Stark shift of 1-bromosiletane at 20 kV/cm

Treat 1-bromosiletane (SMILES Br[SiH]1CCC1), in one puckered conformation, as a rigid rotor with principal axes a, b and c, ignoring nuclear spin and any torsion or inversion (whose tunnelling can average away a component of a real dipole). Its calculated dipole (B3LYP/def2-SVPD) is 2.06 D along the a axis and 0.29 D along the c axis. With no angular momentum about the field, a state is a function of the field's direction n = (x, y, z) in the frame (a, b, c). In GHz, with its rounded rotational constants, a coupling of 0.5034 per D·kV/cm and L = −i n×∇ on the unit sphere,

H = 5.798 L_x² + 1.274 L_y² + 1.24 L_z² − 20.7x − 2.9z.

Bound its lowest eigenvalue E, and how well 20 kV/cm orients the dipole. All claims are about this model, not about experiment.

Bounds, including derived ones and any figure marked "at least", are rounded outwards (lower ones down, upper ones up), and the field term's minimum is rounded down. Gaps and percentages come from the printed bounds.

The field term alone gives E ≥ −20.9022. To use the kinetic energy, take Barta's bound E ≥ min Hψ/ψ with ψ = exp(k·n). The linear part of this local energy is (2.514k_x − 20.7)x + (7.072k_z − 2.9)z, when k_y = 0, and the rest is −5.798(n×k)_x² − 1.274(n×k)_y² − 1.24(n×k)_z². Cancelling the linear part, with k ≈ (8.23, 0, 0.41), proves E ≥ −86.6, worse than before. The better choice k = (2.6, 0, 0.232) has

Hψ/ψ ≈ −14.1636x − 1.2593z − 0.0686x² + 1.537xz − 8.6945y² − 8.6122z².

Add 8.695(x² + y² + z² − 1), which is zero, and complete the squares:

8.626(x + 0.08908z − 0.8209)² + 0.0005284y² + 0.0143(z + 0.08581)² − 14.5089.

Done in exact fractions, this gives E ≥ −14.509.

From above, k = (2.85, 0, 0.25) has |⟨n⟩| = coth 2|k| − 1/(2|k|) = 0.8252539, with |k| = 2.860944, and energy (0.8252539/2.860944)(1.257·2.85² + 3.536·0.25² − 20.7·2.85 − 2.9·0.25). Hence E ≤ −14.217.

For a convergent ladder, keep the spherical harmonics up to J, and within the rest replace the field term by its minimum, about −20.9022. That lowers H and leaves only shell J + 1 coupled; higher shells lie above 1.24(J + 2)(J + 3) − 20.9022. At J = 0 the coupled levels solve E = −20.7²/[3(−18.39 − E)] − 2.9²/[3(−13.83 − E)], the rest of shell 1 lies at −13.86, and the bound is the least of all these.

J | lower | Ritz (upper) | gap/|E| | time
0 | −25 | 0 | 176% | 4 ms
1 | −20.6 | −10.8 | 69% | 5 ms
2 | −15.9 | −13.6 | 16% | 5 ms
3 | −14.33 | −14.16 | 1.2% | 6 ms
4 | −14.2366 | −14.2291 | 0.053% | 7 ms
5 | −14.23364 | −14.23342 | 0.0015% | 9 ms
6 | −14.233575 | −14.233570 | 3.5×10⁻⁵% | 10 ms
7 | −14.233574 | −14.233573 | 7.0×10⁻⁶% | 10 ms

So the exponentials miss E by 1.9% from below and 0.12% from above, and the ladder passes them at J = 3 and J = 4. Second-order perturbation theory, −(20.7²/2.514 + 2.9²/7.072)/3 = −57.2, is too low by at least 42. Harmonic libration about the field, with quanta 7.298 and 7.450, gives half their sum less 20.9022, or −13.53, too high by at least 0.70. Taken alone, the dipole along a gives [−14.131, −14.130] and the dipole along c gives [−0.38301, −0.38300]; their sum is too low by at least 0.27.

E is concave in the field, and its slope against the relative field is −√(20.7² + 2.9²)⟨cos⟩, for the angle between dipole and field. At 19.8 and 20.2 kV/cm it is at least −14.0615 and −14.40584, against at most −14.23357 midway. So (−14.0615 + 14.23357)/0.01 ≤ √(20.7² + 2.9²)⟨cos⟩ ≤ (−14.23357 + 14.40584)/0.01, and for 1-bromosiletane ⟨cos⟩ lies in [0.82321, 0.82418]. The last Ritz state has ⟨n⟩ = (0.822, 0, 0.071), uncertified, for a dipole along (0.99, 0, 0.139). The next eigenvalue of this H, 2.514 above E without a field, lies in [−2.834647, −2.834644] by the last row's matrices, which is 11.3989 to 11.3990 above it.

Gaps and ratios use the printed bounds unless stated. Intermediate decimals and uncertified values are each rounded from full precision. The comparisons with E use the table's best bounds, which are tighter than the worked exponentials'.